Temple and Schur bounds for V₃Cr₂ as a ring of 5

Sites 1, 3 are Cr³⁺ (s = 3/2); sites 2, 4, 5 are V⁴⁺ (s = 1/2). H = Σ J Sᵢ·Sⱼ over 5 bonds (model values, cm⁻¹):
J = 60 on 4–5
J = 25 on 1–5
J = 20 on 1–2, 2–3, 3–4
Bound E(S), the lowest energy of total spin S, and find the ground state's spin.

Bounds are rounded outwards (lower ones down, upper ones up), and the squared elements w and the terms of Schur's sum are rounded up. Errors and differences come from the printed numbers.

With S(…) summing spins, H is H₀ = 25 S₁·S₅ + 20 S₃·S₄ + 20 S(1,3,4,5)·S₂ plus V = −20 S₂·S₄ − 20 S₂·S₅ + 60 S₄·S₅. If S(1,5), S(3,4) and S(1,3,4,5) have spins a, b and c, H₀ has Kambe's levels ε = 12.5 a(a+1) + 10 b(b+1) − 10 c(c+1) + 10 S(S+1) − 108.75. Piece by piece,
  −20 S₂·S₄ ≥ −20×(1/2)×(1/2) = −5
  −20 S₂·S₅ ≥ −20×(1/2)×(1/2) = −5
  60 S₄·S₅ ≥ −60×(1/2)×(1/2 + 1) = −45
So V ≥ −5 − 5 − 45 = −55.

By Weyl, a sector's nth level is at least its nth ε − 55; ρ is this bound for n = 2. Its first Kambe state has ⟨H⟩ = η ≥ E, where each bond of V adds J × projection factors × the dot product of the groups it joins. V's squared elements w to other states follow from 6j symbols, and only nonzero ones are listed. Temple gives E ≥ η − Σw/(ρ − η) if η < ρ. The Schur complement gives E ≥ L if L < ρ and Σ w/(ε − 55 − L) ≤ η − L.

S = 3/2, 8 multiplets: (a, b, c) = (1, 1, 2) at ε = −86.25, (1, 1, 1) at −46.25, (1, 2, 2) at −46.25, (2, 1, 2) at −36.25, …
  η = −86.25 − 20×(−1/8)×(−3/2) − 20×(−1/8)×(−3/2) + 60×(−1/4)×(−1/4) = −90, and ρ = −101.25.
  To (1, 2, 2) at −46.25: w = (−20 + 60)²×9/256 = 56.25
  To (2, 1, 2) at −36.25: w = (−20 + 60)²×9/256 = 56.25
  To (1, 2, 1) at −6.25: w = 20²×1/256 = 1.5625
  To (2, 1, 1) at 3.75: w = 20²×1/256 = 1.5625
  To (2, 2, 2) at 3.75: w = 60²×21/256 < 295.4
  Temple fails, as η ≥ ρ.
  Schur: L = −107.61 works, as 56.25/6.36 + 56.25/16.36 + 1.5625/46.36 + 1.5625/56.36 + 295.4/56.36 ≤ 8.845 + 3.439 + 0.034 + 0.028 + 5.242 = 17.588 ≤ 17.61.

S = 1/2, 6 multiplets: (a, b, c) = (1, 1, 1) at ε = −76.25, (1, 1, 0) at −56.25, (1, 2, 1) at −36.25, (2, 1, 1) at −26.25, …
  η = −76.25 − 20×(−1/8)×(−1) − 20×(−1/8)×(−1) + 60×(−1/4)×(−1/4)×(−1) = −85, and ρ = −111.25.
  To (1, 2, 1) at −36.25: w = (−2×20 + 60)²×5/256 = 7.8125
  To (2, 1, 1) at −26.25: w = (−2×20 + 60)²×5/256 = 7.8125
  To (2, 2, 1) at 13.75: w = 60²×45/256 < 632.9
  Temple fails, as η ≥ ρ.
  Schur: L = −111.26 works, as 7.8125/20.01 + 7.8125/30.01 + 632.9/70.01 ≤ 0.391 + 0.261 + 9.041 = 9.693 ≤ 26.26. Only L < ρ stops L from rising, although V doesn't couple the first state to the second.

S = 5/2, 7 multiplets: (a, b, c) = (1, 2, 3) at ε = −56.25, (2, 1, 3) at −46.25, (1, 1, 2) at −36.25, (2, 2, 3) at −6.25, …
  η = −56.25 − 20×(1/6)×(−2) − 20×(−1/12)×(−2) + 60×(1/4)×(−1/4)×2 = −725/12, between −60.417 and −60.416, and ρ = −101.25.
  To (2, 1, 3) at −46.25: w = 60²×9/64 = 506.25
  To (1, 1, 2) at −36.25: w = 20²×7/32 = 87.5
  To (2, 2, 3) at −6.25: w = (−2×20 − 3×60)²×1/96 < 504.2
  To (1, 2, 2) at 3.75: w = (−20 − 20)²×7/288 < 38.89
  To (2, 2, 2) at 53.75: w = 20²×1/96 < 4.167
  Temple fails, as η ≥ ρ.
  Schur: L = −114.05 works, as 506.25/12.8 + 87.5/22.8 + 504.2/52.8 + 38.89/62.8 + 4.167/112.8 ≤ 39.551 + 3.838 + 9.55 + 0.62 + 0.037 = 53.596 ≤ 53.633. Weyl's −111.25 is better.

Diagonalization certifies −98.9771 ≤ E(3/2) ≤ −98.9770. Errors from that upper end, relative to η − E ≈ −90 + 98.977 = 8.977, with Schur and Ritz keeping the lowest Kambe states exactly:
  Weyl: ≥ −141.25 (471%)
  1 state: ≥ −107.61 (96.2%), ≤ −90 (100%)
  3 states: ≥ −107.17 (91%), ≤ −91.08 (88%)
  5 states: ≥ −105.86 (77%), ≤ −92.39 (73%)
  7 states: ≥ −98.9771 (<0.01%), ≤ −98.9770 (<0.01%)
Second-order perturbation theory, −90 − 56.25/40 − 56.25/50 − 1.5625/80 − 1.5625/90 − 295.4/90 ≈ −95.85, is too high by 35% of η − E.

For other spins Weyl gives E(7/2) ≥ −71.25 from (2, 2, 4), E(9/2) ≥ 18.75 from (2, 2, 4). That leaves S = 1/2, 3/2 and 5/2 open. With every sector diagonalized, E(3/2) ≤ −98.977 and any other spin has E ≥ −93.48, so 3/2 is lowest, by at least 5.497 cm⁻¹.